12 to 59 fermions held together by a logarithmic potential

N identical fermions move in the three-dimensional continuum at zero total momentum, with H = Σpᵢ²/2m + Σv(rᵢⱼ) over all pairs and v(r) = ln r. Units are ħ = m = 1. They have three spin states. Bound the bottom E of the spectrum when these hold 4 + 4 + 4, 9 + 9 + 9 or 20 + 20 + 19 particles.

Bounds are rounded outwards (lower ones down, upper ones up), with each boson energy in the summary rounded up. Gaps come from the printed numbers.

Pairs. At zero total momentum H is the sum over pairs of ap² + v with a = 2/N (Hall–Post), so an even pair is above that operator's lowest even level, and an odd pair above its lowest odd one. Even pairs outnumber odd ones by at most Σ(column − row) over the Young diagram whose columns are the spin populations.
Stars. H is also half the sum, over each choice of a central particle, of the others moving independently around it in ap² + v with a = 1/(N − 1) (Lévy-Leblond). They must fill its levels by Pauli's rule. Let Fₙ be the sum of the lowest n states; labels such as 1p count the levels within a partial wave. A spin state with n particles then contributes [(N − n)Fₙ + nFₙ₋₁]/2.
Upper bounds come from determinants of oscillator orbitals, the lowest being exp(−r²/2s), filled in the order x, y, z, xx, xy, xz, yy, …. With Q quanta, their internal kinetic energy is (Q + (3/2)(N − 1))/2s, and their potential energy is a sum of Talmi integrals Iₖ, the means of v in the densities r²ᵏ exp(−r²/2s). As v is concave in r², any tangent α + λr² lies above it, and that solvable problem bounds E from the same side (envelope theory).

N = 4 + 4 + 4. At a = 1/6 the even and odd levels are at least 0.1484 and 0.7452. The diagram gives −6, so at least 36 of the 66 pairs are odd, and E ≥ 30 × 0.1484 + 36 × 0.7452 ≥ 31.27. At a = 1/11 the lowest states are at or above −0.1547 (1s) and 0.4421 (1p ×3), so E ≥ 12 F₄ + 6 F₃ = 12 × 1.1716 + 6 × 0.7295 ≥ 18.43. The determinant has Q = 9 and ⟨H⟩ = 12.75/s + (93/4)I₀ + (63/2)I₁ + (45/4)I₂. At s = 0.386, I₀, I₁, … ≈ −0.11114, 0.22219, 0.42219, so ⟨H⟩ ≈ 33.031 + 9.165 and E ≤ 42.20. The tangent at r = 1.34 has α ≈ −0.20733 and λ ≈ 0.27846, so E ≤ 66α + 25.5√(24λ) ≤ 52.24.

N = 9 + 9 + 9. At a = 2/27 the even and odd levels are at least −0.2571 and 0.3397. The diagram gives −81, so at least 216 of the 351 pairs are odd, and E ≥ 135 × (−0.2571) + 216 × 0.3397 ≥ 38.6. At a = 1/26 the lowest states are at or above −0.5848 (1s), 0.0120 (1p ×3), 0.2183 (2s) and 0.3842 (1d ×5), so E ≥ 27 F₉ + 13.5 F₈ = 27 × 1.2063 + 13.5 × 0.8221 ≥ 43.6. The determinant has Q = 39 and ⟨H⟩ = 39/s + (309/4)I₀ + (633/4)I₁ + (39/4)I₂ + (297/4)I₃ + (63/2)I₄. At s = 0.222, I₀, I₁, … ≈ −0.3877, −0.05439, 0.1456, 0.2885, 0.3996, so ⟨H⟩ ≈ 175.7 − 3.1 and E ≤ 172.6. The tangent at r = 1.16 has α ≈ −0.3516 and λ ≈ 0.3716, so E ≤ 351α + 78√(54λ) ≤ 226.0.

N = 20 + 20 + 19. At a = 2/59 the even and odd levels are at least −0.6479 and −0.0511. The diagram gives −493, so at least 1102 of the 1711 pairs are odd, and E ≥ 609 × (−0.6479) + 1102 × (−0.0511) ≥ −451. At a = 1/58 the lowest states are at or above −0.9859 (1s), −0.3891 (1p ×3), −0.1828 (2s), −0.0170 (1d ×5), 0.1207 (2p ×3) and 0.2539 (1f ×7), so E ≥ 39 F₂₀ + 40 F₁₉ + 9.5 F₁₈ = 39 × (−0.2816) + 40 × (−0.5355) + 9.5 × (−0.7894) ≥ −40. The determinant has Q = 132 and ⟨H⟩ = 109.5/s + ⟨V⟩. At s = 0.128, ⟨H⟩ ≈ 855.5 − 290.7 and E ≤ 565. The tangent at r = 0.983 has α ≈ −0.5171 and λ ≈ 0.5174, so E ≤ 1711α + 219√(118λ) ≤ 827.

Summary. The first bound puts every pair in the even level. The gap is between the best lower bound and the upper one, relative to the trial state's kinetic energy.
N | no Pauli rule | parity | stars | upper bound | gap
4 + 4 + 4 | 9.79 | 31.27 | 18.43 | 42.20 | 33% (parity)
9 + 9 + 9 | −90.3 | 38.6 | 43.6 | 172.6 | 73% (stars)
20 + 20 + 19 | −1109 | −451 | −40 | 565 | 71% (stars)
Subtracting the energy of a Gaussian state of as many bosons proves that antisymmetry costs at least 31.27 − 11.34 = 19.93 for N = 12, 43.6 + 82.0 = 125.6 for N = 27 and −40 + 1068 = 1028 for N = 59.